Kerr modes with hopping on an infinite decorated chain of three sites per cell

The a are boson annihilation operators, with no limit on the numbers n = a†a. H is the sum of h over all shifts of the site numbers by multiples of 3. Enclose the ground-state energy per cell, e₀, for
  (a) h = −8a₁†a₁ − 4a₂†a₂ − 4a₃†a₃ + a₁†²a₁² + 2a₂†²a₂² + 2a₃†²a₃² − (4a₂†a₁ + 2a₅†a₁ + 6a₁² + 2a₃†a₂ + 3a₄†a₂ + 2a₅†a₂ + 12a₂² + 6a₃² + h.c.)
  (b) h = a₁†a₁ + a₂†a₂ + 6a₃†a₃ + a₁†²a₁² + 3a₂†²a₂² + 3a₃†²a₃² − (2a₂†a₁ + 6a₅†a₁ + 3a₁² + 4a₃†a₂ + 4a₄†a₂ + 6a₅†a₂ + 3a₂² + 3a₃² + h.c.)
  (c) h = 2a₁†a₁ + a₂†a₂ + a₃†a₃ + 2a₁†²a₁² + 2a₂†²a₂² + a₃†²a₃² − (a₂†a₁ + 4a₅†a₁ + 12a₁² + 3a₃†a₂ + 3a₄†a₂ + 3a₅†a₂ + 3a₂² + 3a₃² + h.c.)
  (d) h = −8a₁†a₁ − 8a₂†a₂ − 4a₃†a₃ + 2a₁†²a₁² + 3a₂†²a₂² + a₃†²a₃² − (a₂†a₁ + 4a₅†a₁ + 4a₁² + 6a₃†a₂ + 6a₄†a₂ + 6a₅†a₂ + 4a₂² + 6a₃² + h.c.)

Bounds are rounded outwards (lower ones down, upper ones up). Percentages come from the rounded numbers as printed.

(a) With |A|² = A†A, put each term that changes the n's into a square:
  4|a₁ − a₂|² = 4a₁†a₁ + 4a₂†a₂ − (4a₂†a₁ + h.c.)
  2|a₁ − a₅|² = 2a₁†a₁ + 2a₅†a₅ − (2a₅†a₁ + h.c.)
  (1/3)|2a₂ − 3a₃|² = (4/3)a₂†a₂ + 3a₃†a₃ − (2a₃†a₂ + h.c.)
  (1/4)|4a₂ − 3a₄|² = 4a₂†a₂ + (9/4)a₄†a₄ − (3a₄†a₂ + h.c.)
  2|a₂ − a₅|² = 2a₂†a₂ + 2a₅†a₅ − (2a₅†a₂ + h.c.)
  (1/2)|−12 + a₁²|² = 72 + (1/2)a₁†²a₁² − (6a₁² + h.c.)
  (12/11)|−11 + a₂²|² = 132 + (12/11)a₂†²a₂² − (12a₂² + h.c.)
  (6/5)|−5 + a₃²|² = 30 + (6/5)a₃†²a₃² − (6a₃² + h.c.)
Since a†²a² = n(n − 1), what is left, up to shifts, is −234 and a function of each whole number n:
  (1/2)n₁(n₁ − 1) − (65/4)n₁ ≥ −561/4, at n₁ = 17
  (10/11)n₂(n₂ − 1) − (58/3)n₂ ≥ −338/3, at n₂ = 11
  (4/5)n₃(n₃ − 1) − 7n₃ ≥ −19, at n₃ = 5
The squares are nonnegative, so adding all this gives e₀ ≥ −6071/12 ≥ −505.9167.

For an upper bound, take coherent states with α = (3.8, 3.2, 2.2) in every cell, which replace each a and a† by its α. Then ⟨h⟩ = −8·14.44 − 4·10.24 − 4·4.84 + 208.5136 + 2·104.8576 + 2·23.4256 − 8·12.16 − 4·12.16 − 12·14.44 − 4·7.04 − 6·12.16 − 4·10.24 − 24·10.24 − 12·4.84 = −475.88.

Hence −505.9167 ≤ e₀ ≤ −475.88, a gap of 6.3% of the trial energy's depth below the vacuum (at 0).

(b) Take
  2|a₁ − a₂|² = 2a₁†a₁ + 2a₂†a₂ − (2a₂†a₁ + h.c.)
  (3/10)|4a₁ − 5a₅|² = (24/5)a₁†a₁ + (15/2)a₅†a₅ − (6a₅†a₁ + h.c.)
  2|a₂ − 2a₃|² = 2a₂†a₂ + 8a₃†a₃ − (4a₃†a₂ + h.c.)
  (1/5)|5a₂ − 4a₄|² = 5a₂†a₂ + (16/5)a₄†a₄ − (4a₄†a₂ + h.c.)
  6|a₂ − a₅|² = 6a₂†a₂ + 6a₅†a₅ − (6a₅†a₂ + h.c.)
  (3/7)|−7 + a₁²|² = 21 + (3/7)a₁†²a₁² − (3a₁² + h.c.)
  (3/5)|−5 + a₂²|² = 15 + (3/5)a₂†²a₂² − (3a₂² + h.c.)
  (1/2)|−3 + 2a₃²|² = 9/2 + 2a₃†²a₃² − (3a₃² + h.c.)
What is left, up to shifts, is −81/2 and
  (4/7)n₁(n₁ − 1) − 9n₁ ≥ −40, at n₁ = 8
  (12/5)n₂(n₂ − 1) − (55/2)n₂ ≥ −93, at n₂ = 6
  n₃(n₃ − 1) − 2n₃ ≥ −2, at n₃ = 1
So e₀ ≥ −351/2 = −175.5.

For an upper bound, take coherent states with α = (2.8, 2.4, 1.2) in every cell. Then ⟨h⟩ = 7.84 + 5.76 + 6·1.44 + 61.4656 + 3·33.1776 + 3·2.0736 − 4·6.72 − 12·6.72 − 6·7.84 − 8·2.88 − 8·6.72 − 12·5.76 − 6·5.76 − 6·1.44 = −154.2208.

Hence −175.5 ≤ e₀ ≤ −154.2208, a gap of 14% of the trial energy's depth below the vacuum (at 0).

(c) Take
  |a₁ − a₂|² = a₁†a₁ + a₂†a₂ − (a₂†a₁ + h.c.)
  (1/5)|4a₁ − 5a₅|² = (16/5)a₁†a₁ + 5a₅†a₅ − (4a₅†a₁ + h.c.)
  3|a₂ − a₃|² = 3a₂†a₂ + 3a₃†a₃ − (3a₃†a₂ + h.c.)
  (1/4)|4a₂ − 3a₄|² = 4a₂†a₂ + (9/4)a₄†a₄ − (3a₄†a₂ + h.c.)
  3|a₂ − a₅|² = 3a₂†a₂ + 3a₅†a₅ − (3a₅†a₂ + h.c.)
  (12/7)|−7 + a₁²|² = 84 + (12/7)a₁†²a₁² − (12a₁² + h.c.)
  (1/2)|−6 + a₂²|² = 18 + (1/2)a₂†²a₂² − (3a₂² + h.c.)
  (3/4)|−4 + a₃²|² = 12 + (3/4)a₃†²a₃² − (3a₃² + h.c.)
What is left, up to shifts, is −114 and
  (2/7)n₁(n₁ − 1) − (89/20)n₁ ≥ −98/5, at n₁ = 8
  (3/2)n₂(n₂ − 1) − 18n₂ ≥ −63, at n₂ = 6
  (1/4)n₃(n₃ − 1) − 2n₃ ≥ −5, at n₃ = 4
So e₀ ≥ −1008/5 = −201.6.

For an upper bound, take coherent states with α = (2.6, 2.4, 2) in every cell. Then ⟨h⟩ = 2·6.76 + 5.76 + 4 + 2·45.6976 + 2·33.1776 + 16 − 2·6.24 − 8·6.24 − 24·6.76 − 6·4.8 − 6·6.24 − 6·5.76 − 6·5.76 − 6·4 = −186.9696.

Hence −201.6 ≤ e₀ ≤ −186.9696, a gap of 7.8% of the trial energy's depth below the vacuum (at 0).

(d) Take
  |a₁ − a₂|² = a₁†a₁ + a₂†a₂ − (a₂†a₁ + h.c.)
  4|a₁ − a₅|² = 4a₁†a₁ + 4a₅†a₅ − (4a₅†a₁ + h.c.)
  (3/10)|5a₂ − 4a₃|² = (15/2)a₂†a₂ + (24/5)a₃†a₃ − (6a₃†a₂ + h.c.)
  6|a₂ − a₄|² = 6a₂†a₂ + 6a₄†a₄ − (6a₄†a₂ + h.c.)
  6|a₂ − a₅|² = 6a₂†a₂ + 6a₅†a₅ − (6a₅†a₂ + h.c.)
  (4/7)|−7 + a₁²|² = 28 + (4/7)a₁†²a₁² − (4a₁² + h.c.)
  (4/7)|−7 + a₂²|² = 28 + (4/7)a₂†²a₂² − (4a₂² + h.c.)
  (3/5)|−10 + a₃²|² = 60 + (3/5)a₃†²a₃² − (6a₃² + h.c.)
What is left, up to shifts, is −116 and
  (10/7)n₁(n₁ − 1) − 19n₁ ≥ −73, at n₁ = 7
  (17/7)n₂(n₂ − 1) − (77/2)n₂ ≥ −172, at n₂ = 8
  (2/5)n₃(n₃ − 1) − (44/5)n₃ ≥ −264/5, at n₃ = 11
So e₀ ≥ −2069/5 = −413.8.

For an upper bound, take coherent states with α = (2.6, 2.8, 3.2) in every cell. Then ⟨h⟩ = −8·6.76 − 8·7.84 − 4·10.24 + 2·45.6976 + 3·61.4656 + 104.8576 − 2·7.28 − 8·7.28 − 8·6.76 − 12·8.96 − 12·7.28 − 12·7.84 − 8·7.84 − 12·10.24 = −378.5504.

Hence −413.8 ≤ e₀ ≤ −378.5504, a gap of 9.3% of the trial energy's depth below the vacuum (at 0).